An off-centre donor in a parabolic well

The confinement has ω_z = 1. In effective atomic units and without spin, H = ½p² + ½(z − 4)² − 1/r. Enclose E, the lowest level with L_z = m = 0, in the 3D continuum.

Bounds, including intermediate ones, are rounded outwards (lower ones down, upper ones up). Gaps and percentages come from the printed numbers.

Expanded, H = H₀ − 1/r with H₀ = ½p² + ½z² − 4z + 8. Its spectrum in the sector starts at E₀ = 0.5·1 = 0.5.

Dropping the harmonic terms leaves the Coulomb level n = 1, so E ≥ −1/2. Giving 0.43p² to the attraction puts its level n = 1 at −0.5/0.86. Then H₀ − 0.43p² starts at 0.5·√0.14 ≥ 0.1870. Together, E ≥ −0.3944. From above, the trial function e^(−λr) with nℓ = 1s has ⟨H⟩ = 0.5λ² − λ + 8 + 0.5/λ², and λ = 1.4 gives E ≤ 7.8352.

To prove E ≥ ε, show that H − ε has no negative eigenvalue. For a share t of the kinetic energy, write H − ε = [t(p² + λ²)/2 − 1/r] + W. The bracket is diagonal in the Sturmians, which are Coulomb functions with the common exponent λ and ⟨1/r⟩ = 1. Its entries are tλn − 1, with n = radial nodes + ℓ + 1, so only the first few are negative. If W ≥ 0, then W ≥ WP(PWP)⁻¹PW for any projector P (Aronszajn), and with P on a few Sturmians that leaves a finite matrix. For one function φ, with w = ⟨s, Wφ⟩ on each Sturmian s, the determinant changes sign, so that one negative eigenvalue is lifted, if ⟨φ, Wφ⟩ + Σw²/(tλn − 1) < 0. Sturmians left out of a table have w = 0.

Take t = 0.61, λ = 1.1 and ε = −0.06. Then H₀ − 0.305p² starts at 0.5·√0.39 ≥ 0.31224. That is at least ε + tλ²/2 = 0.30905, so W ≥ 0. For the single Sturmian φ with nℓ = 1s,
  Wφ = [0.429/r + 7.455 + ½z² − 4z]φ.
The table has each operator's element between s and φ at λ = 1. By scaling, w is their sum with the weights 7.455/1.1 ≈ 6.7773, 0.5/1.1³ ≈ 0.37566 and −4/1.1² ≈ −3.3058, plus 0.429 for s = φ.
s (nℓ) | overlap | z² | z | w | tλn − 1 | w²/(tλn − 1)
1s | 1 | 1 | 0 | 7.582 | −0.329 | −174.7
2s | −√2/2 | −3√2/2 | 0 | −5.589 | 0.342 | 91.34
2p | 0 | 0 | √2 | −4.675 | 0.342 | 63.91
3s | 0 | √3 | 0 | 0.6507 | 1.013 | 0.4180
3p | 0 | 0 | −√2/2 | 2.338 | 1.013 | 5.396
3d | 0 | √6 | 0 | 0.9202 | 1.013 | 0.8359
4s | 0 | −1/2 | 0 | −0.1878 | 1.684 | 0.021
4d | 0 | −1 | 0 | −0.3757 | 1.684 | 0.08382
The last column and ⟨φ, Wφ⟩ = 7.582 add up to −5.1 < 0. That lifts the bracket's only negative entry, so E ≥ −0.06.

Now P takes all Sturmians with n ≤ N. The upper bound is Rayleigh–Ritz's in the same shells, with its own λ, and both are checked in interval arithmetic.
N | functions | λ | t | lower | upper | gap/binding | seconds, given λ
1 | 1 | 1.1 | 0.61 | −0.06 | 7.9 | 49 | 0.03
2 | 3 | 1.1 | 0.44 | 0.10 | 3.0 | 18 | 0.01
3 | 6 | 1.2 | 0.29 | 0.21 | 1.25 | 6.4 | 0.01
5 | 15 | 1.2 | 0.212 | 0.288 | 0.59 | 1.9 | 0.02
7 | 28 | 1.2 | 0.2 | 0.302 | 0.44 | 0.85 | 0.02
10 | 55 | 1.2 | 0.19 | 0.311 | 0.370 | 0.36 | 0.02
14 | 105 | 2.5 | 0.052 | 0.322 | 0.3440 | 0.14 | 0.03
20 | 210 | 2.5 | 0.049 | 0.3340 | 0.33848 | 0.028 | 0.1
28 | 406 | 2.5 | 0.048 | 0.33733 | 0.337771 | 0.0027 | 0.4
36 | 666 | 3 | 0.034 | 0.337685 | 0.337729 | 2.7e-4 | 1
The binding energy obeys 0.162271 ≤ E₀ − E ≤ 0.162315, and relative gaps use its lower end. The earlier lower bounds fall short of the best upper one by 516% (free atom), 451% (shared kinetic energy) and 245% (one-function projection).

Keeping only the lowest angular momenta, at N = 20 and the same λ, with t searched afresh:
max ℓ | its weight in ψ at N = 36 (uncertified) | lower | upper
0 | 0.2392 | −0.22 | 7.9
1 | 0.3854 | 0.02 | 2.4
2 | 0.1797 | 0.15 | 0.79
3 | 0.0681 | 0.21 | 0.49
4 | 0.0551 | 0.263 | 0.415

The best Ritz function's moments (uncertified), with the first trial's in brackets, are ⟨1/r⟩ ≈ 0.197 (1.40), ⟨x² + y²⟩ ≈ 15.0 (1.02), ⟨z²⟩ ≈ 16.2 (0.510) and ⟨z⟩ ≈ 3.97 (0).

Varying the offset, which leaves E₀ the same:
offset | binding at least | at most
0.4 | 0.71008 | 0.71009
2.4 | 0.25063 | 0.25065
4 | 0.16227 | 0.16232
5.2 | 0.1301 | 0.1320